Delsarte–Yudin bounds for 32 axes on ℝP² with the flat-topped repulsion exp(−(r/0.8)⁸)

N = 32 undirected axes in ℝ³ act as classical particles. Two at an angle θ have the distance r = sin θ. The energy E sums exp(−(r/0.8)⁸) over all 496 pairs, and E₀ is its minimum. Particles may coincide.

Bounds are rounded outwards (lower ones down, upper ones up). Gaps and the slack on the trial come from the printed bounds.

Write exp(−(r/0.8)⁸) as f(t), with t = cos²θ. The zonal polynomials of ℝP² are P₁ = (3t − 1)/2, P₂ = (35t² − 30t + 3)/8, P₃ = (231t³ − 315t² + 105t − 5)/16, P₄ = (6435t⁴ − 12012t³ + 6930t² − 1260t + 35)/128, P₅ = (46189t⁵ − 109395t⁴ + 90090t³ − 30030t² + 3465t − 63)/256, … By the addition theorem, each structure factor S_k = 1 + (1/16) Σ_pairs P_k(t) is a sum of squares. For h = Σ c_k P_k,
E = 512 c₀ − 16 h(1) + Σ_pairs (f − h) + 16 Σ_(k≥1) c_k S_k,
so E₀ ≥ 512 c₀ − 16 h(1) if h ≤ f and c₁, c₂, … ≥ 0. Numerically f = 0.366 + 0.864 P₁ − 0.0526 P₂ − 0.290 P₃ + 0.0728 P₄ + 0.0751 P₅ − 0.0339 P₆ + … The negative P₂ term rules out h = f.

Linear programs find h, and interval arithmetic proves h ≤ f. The dual optimum (uncertified) gives a particle w partners at each contact point t, and its first negative S_k shows the least degree worth trying next.
degree | t (w) with w ≥ 0.01 | f(t) | lower bound | next S_k ≤ −0.002 (k ≤ 30) | seconds
1 | 0.209 (27), 1 (4) | 0.097, 1 | 106.321 | S₂ = −0.81 | 0.05
2 | 0.2 (26.7), 1 (4.3) | 0.087, 1 | 106.469 | – | 0.06

The best of 300 descents puts the particles on 6 sites, to within r = 0.02: 2 sites holding 6 and 4 sites holding 5. Pairs of sites lie at t = 0.191 (×1), 0.193 (×5), 0.203 (×4), 0.205 (×4), 0.214 (×1). Its S_k start 0.034, 0.077, 14, 0.038, 4.3, 11. Its verified energy gives 106.469 ≤ E₀ ≤ 106.978. Random positions average 181.73, so the correlation energy (the amount that the upper bound saves) is 74.75. Relative to the correlation energy, the gap is 0.88% at degree 1 and 0.68% at 2.

A short certificate is exactly
h = 0.23919 + 0.7383 P₁ + 0.0225 P₂,
with h ≤ f proved on 12 subintervals. It has h(1) = 0.99999 against f(1) = 1, so E₀ ≥ 106.465. Its slack on the trial is 0.513. From unrounded values, the S_k supply 83.4% of that, including S₁ (78.0%) and S₂ (5.4%). The table shares out the rest, assigning the trial's pairs to the nearest local minimum of f − h.
t | P₁, P₂ | f | h | pairs | share of slack
0.2 | −0.2, −0.2 | 0.08704 | 0.08703 | 426 | 16.5%
1 | 1, 1 | 1.00000 | 0.99999 | 70 | 0.1%

The same h gives E₀ ≥ 0.119595N² − 0.499995N for every N.
N | lower | trial's sites × occupancy | upper
30 | 92.635 | 1×6 + 4×5 + 1×4 | 93.398
31 | 99.430 | 1×6 + 5×5 | 99.755
32 | 106.465 | 2×6 + 4×5 | 106.978
33 | 113.739 | 3×6 + 3×5 | 114.309
34 | 121.251 | 4×6 + 2×5 | 121.760

Must particles come close? If all pairs have r ≥ r₀, h ≤ f is only needed there, and degree 30 gives E ≥ 106.646 for r₀ = 0.02 and E ≥ 107.787 for r₀ = 0.05. The last exceeds the upper bound, so every ground state has a pair with r < 0.05.